Weighted cluster bounds for the Hubbard model on the lonsdaleite lattice at n = 1/4

Spin-½ electrons move on an infinite three-dimensional lattice with sites A, B, C and D in each cell. Each cell's bonds, with the far end's cell offset in brackets, are of two types:
  α: A–B, C–D
  β: B–C, C–B(1,0,0), C–B(0,1,0), D–A(0,0,1), D–A(1,0,1), D–A(0,1,1)
Each site has four bonds.

  H = −Σ_bonds t T_ij + Σ_sites U d_i,

with T_ij = Σ_σ (c†_iσ c_jσ + h.c.), n_i = n_i↑ + n_i↓ and d_i = n_i↑ n_i↓. Here t = 1 and U = 3. There are n = 1/4 electrons per site, or 1 per cell, and e is the ground-state energy per site. How well do clusters of 2 to 8 sites, and stars, bound e from below?

Bounds are rounded outwards (lower ones down, upper ones up), and levels are rounded down unless marked “about”; a tiny safety margin can shift even round values. Unless stated otherwise, gaps and percentages come from the printed numbers.

Single bonds. Sharing each site's terms equally among its bonds writes H − μ Σ n_i, with μ = −4, as a sum of two-site operators h.
  α, 2 per cell: h = −T_12 + 0.75(d_1 + d_2) + (n_1 + n_2). Its covalent and even ionic singlets form [[2, −2], [−2, 2.75]]. With N = 0 to 4 electrons the lowest levels are 0, 0, 2.375 − 0.125√265 ≥ 0.3401, 2.75 and 5.5.
  β, 6 per cell: the same h as α.
A cell has ⟨Σ n_i⟩ = 1, so e ≥ [2 × (0) + 6 × (0) − 4]/4 = −1.0000.

Stars. Give each site its own terms, with μ = −2, and half of each of its bonds. Its neighbours then enter through a single orbital 2, with hopping ½√(Σt²).
  Σt² = 4 × 1², so h = −T_12 + 3 d_1 + 2 n_1, with lowest levels 0, 1 − √2 ≥ −0.4143, −0.7897, 4.5 − 0.5√29 ≥ 1.8074 and 7 for N = 0 to 4.
So e ≥ [4 × (−0.7897) − 2]/4 = −1.2897.

Upper bounds come from trial states. Uncorrelated sites, filled at random so as to minimize just the on-site terms, have energy 0. A Hartree–Fock state with no appreciable local spins and about equal densities on all sites gives e ≤ −0.6965. Separate rods holding 3/4 of the bonds, in matrix-product states of bond dimension 50, give e ≤ −0.5996. A gap is the distance from a lower bound to −0.6965, relative to the energy 0.6965 gained over the uncorrelated sites.

Anderson's clusters. Averaging a ground state over the lattice's symmetries keeps its energy and gives equivalent terms equal means. All sites are equivalent. So if a cluster operator h has the same total coefficient, for each type of term, as one cell of H − μ Σ n_i, then 4e − μ = ⟨h⟩, which is at least the lowest level λ of h over all sectors of particle number and Sᶻ. Each bound has its own best μ, and a cluster's means refer to a mixture of the lowest states of h with the right density. The table gives the lower bound on e when each total is shared equally, and when the shares are optimized. Sites are named by position, so B100 is site B of cell (1,0,0).
row | sites | shape | bonds | largest sector | equal weights | optimized | gap | seconds
(a) | A000 B000 C000 | path | 1α 1β | 9 | −1.1859 | −1.0001 | 44% | <0.1
(b) | B000 C000 D000 A001 | path | 1α 2β | 36 | −1.0406 | −1.0001 | 44% | <0.1
(c) | B000 C000 D000 B010 | star | 1α 2β | 36 | −1.1727 | −1.0001 | 44% | <0.1
(d) | B000 C000 D000 B010 B100 | star | 1α 3β | 100 | −1.2100 | −0.9769 | 40% | 0.1
(e) | C000 D000 B010 C010 D010 A011 | 6-ring | 2α 4β | 400 | −0.9751 | −0.9704 | 39% | 0.2
(f) | A000 B000 C000 D000 B010 B100 | tree | 2α 3β | 400 | −1.3020 | −0.9692 | 39% | 0.4
(g) | C010 D010 C100 D100 B110 C110 A111 | 6-ring, one dangling site | 2α 5β | 1225 | −1.0155 | −0.9675 | 39% | 1
(h) | B000 C000 D000 A001 B010 A011 B100 | tree | 1α 5β | 1225 | −1.3026 | −0.9661 | 39% | 1
(i) | C010 D010 C100 D100 B110 C110 D110 A111 | three 6-rings | 3α 6β | 4900 | −1.0119 | −0.9670 | 39% | 5
(j) | B000 C000 D000 A001 B010 A011 B100 A101 | tree | 1α 6β | 4900 | −1.4061 | −0.9653 | 39% | 5
With equal weights (d), (f), (g), (h), (i) and (j) each lose to some smaller cluster. Optimized, (e) with 6 sites beats every equal-weight row. At equal size, optimized (f) beats (e), (h) beats (g) and (j) beats (i) despite having fewer bonds.

Number the sites as listed, from 1. Row (d) has bonds α 23, β 12 24 25. Its optimized weights, at μ = −3.53, round to
  h = −2 T_23 − 6(T_12 + T_24 + T_25)/3 + 4.58(d_1 + d_4 + d_5)/3 + 5.89 d_2 + 1.53 d_3 + 5.04(n_1 + n_4 + n_5)/3 + 7.4 n_2 + 1.68 n_3.
With 0, 1, 2, … electrons the lowest levels are about 0.00, −0.377, −0.378, 1.52, 3.38, 5.62, 8.74, 11.88, 15.02, 25.56, 40.24. The proved minimum gives e ≥ [−0.3783 − 3.53]/4 ≥ −0.9771. A separate certificate, not shown, has less rounded coefficients, and its own minimum over all particle numbers gives −0.9769.

Row (e) has bonds α 12 45, β 13 26 34 56. Its optimized weights, at μ = −3.64, round to
  h = −2(T_12 + T_45)/2 − 6(T_13 + T_26 + T_34 + T_56)/4 + 7.93(d_1 + d_2 + d_4 + d_5)/4 + 4.07(d_3 + d_6)/2 + 9.04(n_1 + n_2 + n_4 + n_5)/4 + 5.52(n_3 + n_6)/2.
The levels are about 0.00, −0.240, −0.243, 0.93, 2.38, 4.23, 6.49, 10.84, 15.63, 21.15, 27.06, 33.97, 41.12. The proved minimum gives e ≥ [−0.2431 − 3.64]/4 ≥ −0.9708. A separate certificate with less rounded coefficients gives −0.9704.

Row (f) has bonds α 12 34, β 23 35 36. Its optimized weights, at μ = −3.61, round to
  h = −0.94 T_12 − 1.06 T_34 − 2.63 T_23 − 3.37(T_35 + T_36)/2 + 0.67 d_1 + 2.62 d_2 + 5.4 d_3 + 0.92 d_4 + 2.39(d_5 + d_6)/2 + 0.8 n_1 + 3.25 n_2 + 6.51 n_3 + 0.9 n_4 + 2.98(n_5 + n_6)/2.
The levels are about 0.00, −0.265, −0.268, 0.45, 1.49, 2.81, 4.58, 6.60, 9.14, 12.65, 17.21, 27.43, 40.88. The proved minimum gives e ≥ [−0.2679 − 3.61]/4 ≥ −0.9695. A separate certificate with less rounded coefficients gives −0.9692.

Row (j) has bonds α 23, β 12 25 27 34 36 38. In its certificate, at μ = −2.68, h is the sum over rows of the coefficient times the average of the operators.
operators | equal share | mean at equal shares (uncertified) | optimized coefficient, rounded
d_i, total 12:
  d_1, d_4, d_5, d_6, d_7, d_8 | 3/4 | 0.001 | 3.78
  d_2, d_3 | 1/4 | 0.10 | 8.22
n_i, total 10.72:
  n_1, n_4, n_5, n_6, n_7, n_8 | 3/4 | 0.10 | 2.54
  n_2, n_3 | 1/4 | 0.71 | 8.18
The terms that leave no choice add −2 T_23 − 6(T_12 + T_25 + T_27 + T_34 + T_36 + T_38)/6.
The levels are about 0.00, −0.67, −1.181, −1.155, −1.07, −0.52, 0.03, 0.70, 1.39, 2.41, 3.43, 4.45, 5.47, 9.20, 13.86, 22.92, 33.44. The proved minimum gives e ≥ [−1.1809 − 2.68]/4 ≥ −0.9653. Equal weights let ⟨n_2⟩ exceed ⟨n_1⟩ by 0.61, and the optimum brings both to about 0.25.

Reweighting (j) gains 0.4408, or 62% of its gap at equal weights. By the unrounded bounds of separate runs, reweighting only n_i gives 99% of that gain and only d_i gives 47%.

The gap 0.2688 of (j) splits among the terms of H by the difference of their uncertified means:
term | coefficient per site | mean in the bound | in the best trial state | part of the gap
T_ij on α bonds | −0.5 | 0.49316 | 0.37240 | 0.0604
T_ij on β bonds | −1.5 | 0.49610 | 0.37150 | 0.1869
d_i | 3 | 0.00850 | 0.01562 | 0.0214
These approximate parts add up to 0.2687.

Result: −0.9653 ≤ e ≤ −0.6965, a gap of 39%. The lower bound comes from row (j), as worked above.